Sums of squares for a spin-½ chain of period two with YIY, XZ and Z terms

Each cell n ∈ ℤ has two spins ½, with Pauli matrices (Xₙ, Yₙ, Zₙ) and (X′ₙ, Y′ₙ, Z′ₙ), and

H = Σₙ [Y′ₙY′ₙ₊₁ − 1.5 XₙZ′ₙ + Zₙ].

Bound the ground-state energy per cell, e, by writing H as a constant plus squares.

Bounds are rounded outwards (lower ones down, upper ones up). Gaps come from the printed numbers.

Term by term, e ≥ −3.5. Anticommuting terms do better: (Y′₁Y′₂ − 1.5X₁Z′₁)² = 3.25, which leaves Z₁, so e ≥ −1 − √3.25 ≥ −2.803.

A square A†A has a nonnegative mean, and a Pauli string's lies in [−1, 1]. Write ≃ for equality once summed over translates.
A = 5 − 3X₁Z′₁ + 4Y′₁Y′₂ has A†A = 50 − 30X₁Z′₁ + 40Y′₁Y′₂.
B = 5 + 4Z₁ − 3X₁Z′₁ has B†B = 50 + 40Z₁ − 30X₁Z′₁.
The summand of H is then ≃ 0.025 A†A + 0.025 B†B − 2.5, so e ≥ −2.5.

A better choice:
C = 11 − 6X₁Z′₁ + 8Y′₁Y′₂ + 4Y′₁Y₂X′₂ has C†C = 237 − 132X₁Z′₁ + 176Y′₁Y′₂ + 88Y′₁Y₂X′₂.
D = 9 + 6Z₂ − 6X₂Z′₂ + 2Y′₁Y′₂ − 2Y′₁Y₂X′₂ has D†D = 161 + 108Z₂ − 108X₂Z′₂ + 36Y′₁Y′₂ − 36Y′₁Y₂X′₂ ≃ 161 + 108Z₁ − 108X₁Z′₁ + 36Y′₁Y′₂ − 36Y′₁Y₂X′₂.
The summand of H is then ≃ 0.00379 C†C + 0.00926 D†D − 2.38909 − 0.00008 Z₁ + 0.00036 X₁Z′₁ − 0.0004 Y′₁Y′₂ − 0.00016 Y′₁Y₂X′₂, so e ≥ −2.38909 − 0.00008 − 0.00036 − 0.0004 − 0.00016 = −2.39009.

Matrix-product states of bond dimension χ give e ≤ −2.090 (χ = 2), −2.372864 (χ = 4) and −2.372891 (χ = 8 to 32). From its unrounded means, the best has ⟨C†C⟩ = 1.32 and ⟨D†D⟩ = 1.14. With their weights these contribute 0.0050 + 0.0106 = 0.0156 to its excess of about 0.0172 over −2.39009, and the leftover strings the rest. The best product state found has −2.006944, which puts the correlation energy at about 0.365947. Gaps to −2.372891 below are fractions of that.

A semidefinite program finds the best squares built from all strings, of limited length, in a window of sites (ordered 1, 1′, 2, …), with leftover terms of H bounded by their size:

most factors | most sites spanned | window | strings | e ≥ | gap | time
1 | 1 | 4 | 13 | −2.803 | 118% | 0.02 s
1 | 1 | 12 | 37 | −2.803 | 118% | 0.02 s
2 | 2 | 4 | 40 | −2.38601 | 3.6% | 0.03 s
2 | 2 | 10 | 112 | −2.3757 | 0.77% | 0.07 s
2 | 3 | 6 | 100 | −2.3753 | 0.66% | 0.05 s
3 | 3 | 4 | 112 | −2.38601 | 3.6% | 0.04 s
3 | 3 | 6 | 208 | −2.37375 | 0.23% | 0.08 s
2 | 3 | 10 | 184 | −2.3747 | 0.49% | 0.07 s
3 | 3 | 8 | 304 | −2.372975 | 0.023% | 0.1 s
3 | 3 | 12 | 496 | −2.372911 | 0.0055% | 0.3 s
3 | 4 | 6 | 397 | −2.37375 | 0.23% | 0.2 s
4 | 4 | 6 | 640 | −2.37375 | 0.23% | 0.4 s
4 | 4 | 8 | 1024 | −2.372964 | 0.020% | 1 s

So −2.372911 ≤ e ≤ −2.372891. The lower bound comes from the row (3, 3, 12), by a separate certificate that is not printed. The row (3, 3, 12) falls from −2.372911 to −2.372921 when the squares may not use XₙX′ₙ anywhere. Dropping the identity, ZₙY′ₙ, XₙZ′ₙ, Y′ₙ, Zₙ, YₙZ′ₙ or Y′ₙY′ₙ₊₁ alone costs at most 0.000008. Other strings, which it uses no more than these, were not tested.

uncertified mean | best row's optimum | trial state
Y′ₙY′ₙ₊₁ | −0.768 | −0.768
XₙZ′ₙ | 0.492 | 0.492
Zₙ | −0.867 | −0.868
Y′ₙYₙ₊₁X′ₙ₊₁ | −0.405 | −0.405